Is Seidl's plan optimal for three electrons with a softened Coulomb repulsion?

On a continuous line, the unit cells from x = 0 to 7 have constant densities ρ = A 0.3, B 0.6, C 0.5, D 0.2, E 0.3, F 0.6, G 0.5. Pairs at distance d repel with w = 1/√(d² + 4). V is the least mean repulsion of any plan, a joint distribution of the 3 positions with density ρ.

Bounds on V are rounded outwards (lower ones down, upper ones up), and percentages come from the printed numbers. Numbers after “at least” are rounded down, and those after “within” up, as is the constant κ.

With ∫xρ = 10.9 and ∫x²ρ = 52.60, the mean d² of a pair is at most (52.60 − 118.81/3) ≈ 13.0, which would need a fixed centre of mass. As w is falling and convex in d², V ≥ 0.727.

The running totals of ρ are 0.3, 0.9, 1.4, 1.6, 1.9, 2.5, 3. Seidl's plan puts particles where they reach t, t + 1 and t + 2, for t uniform in (0, 1), moving linearly through
t | positions | repulsion, at the unrounded positions
0 | 0, 2.2, 5.17 | 0.796
0.3 | 1, 2.8, 5.67 | 0.855
0.4 | 1.17, 3, 5.83 | 0.854
0.5 | 1.33, 3.5, 6 | 0.848
0.6 | 1.5, 4, 6.2 | 0.844
0.9 | 2, 5, 6.8 | 0.841
1 | 2.2, 5.17, 7 | 0.840
Integrating over t gives V ≤ 0.839306. The plan would be optimal if w were convex in d, but w is concave below d ≈ 1.41. The tangent at d = 2.55 stays under w down to 0, and using it on that stretch makes w convex and gives V ≥ 0.835112. The two differ because neighbours come within 1.80.

A plan on cell centres becomes a continuous one, with the same distances, when all particles slide together across their cells. This one gives V ≤ 0.8535:
probability | cells | d | repulsion, rounded
0.3 | ACF | 2, 5, 3 | 0.35355 + 0.18570 + 0.27735 = 0.81660
0.2 | BDG | 2, 5, 3 | 0.35355 + 0.18570 + 0.27735 = 0.81660
0.3 | BEG | 3, 5, 2 | 0.27735 + 0.18570 + 0.35355 = 0.81660
0.1 | BFF | 4, 4, 0 | 0.22361 + 0.22361 + 0.50000 = 0.94722
0.1 | CCF | 0, 3, 3 | 0.50000 + 0.27735 + 0.27735 = 1.05470

For a lower bound, take any plan and round each coordinate up or down at random, independently and without bias, to a mesh of spacing h. That adds a variance of h²/6 on average, so if w″ ≤ κ the repulsion rises by at most κh²/6 for each pair, or κh²/2 in all. Here w″ peaks at d² = 6, and κ = 0.0253 suffices. Whatever the plan, each cell's weight goes equally to its ends, giving node occupations m. So for any potential u on the nodes, the rounded plan costs at least the mesh bound, Σmu + min(repulsion − Σu), minimized over all their configurations. For h = 1, with an optimal u rounded:
x = 0, 1, 2, 3, 4, 5, 6, 7: m = 0.15, 0.45, 0.55, 0.35, 0.25, 0.45, 0.55, 0.25; u = 0, 0.1141, 0.2282, 0.2282, 0.2282, 0.2381, 0.124, 0
Rounded down, Σmu is 0.48912 and the minimum is 0.35029, with particles at 0, 2 and 5.

Finer meshes, with upper bounds from sliding plans across cells of side h (the best of which stands for V in gap/V), give
h | nodes | mesh bound | κh²/2, rounded up | V ≥ | V ≤ | gap/V | time
1 | 8 | 0.8394 | 0.0127 | 0.8267 | 0.8535 | 3.2% | 0.01 s
1/2 | 15 | 0.8380 | 0.0032 | 0.8348 | 0.8445 | 1.2% | 0.01 s
1/4 | 29 | 0.83923 | 0.00080 | 0.83843 | 0.84049 | 0.25% | 0.01 s
1/8 | 57 | 0.83922 | 0.00020 | 0.83902 | 0.83964 | 0.074% | 0.05 s
1/16 | 113 | 0.839284 | 0.000050 | 0.839234 | 0.839375 | 0.017% | 0.2 s
1/32 | 225 | 0.839297 | 0.000013 | 0.839284 | 0.839319 | 0.0042% | 1 s

The best of these bounds are 0.839284 ≤ V ≤ 0.839306, so Seidl's plan is within 0.0027%, but not proved optimal. Changing the range in w = 1/√(d² + s), and taking the better of the mesh h = 1/16 and the bounds from Seidl's plan:
s | V ≥ | V ≤ | Seidl's plan | which is
0.25 | 1.0519 | 1.0520 | 1.0520 | optimal, as the tangent at d = 0.64 leaves w unchanged at all its distances
1 | 0.9935 | 0.9936 | 0.9936 | optimal, as the tangent at d = 1.28 leaves w unchanged at all its distances
9 | 0.69531 | 0.69536 | 0.69908 | too high by at least 0.53%
36 | 0.4350 | 0.4351 | 0.4396 | too high by at least 1.0%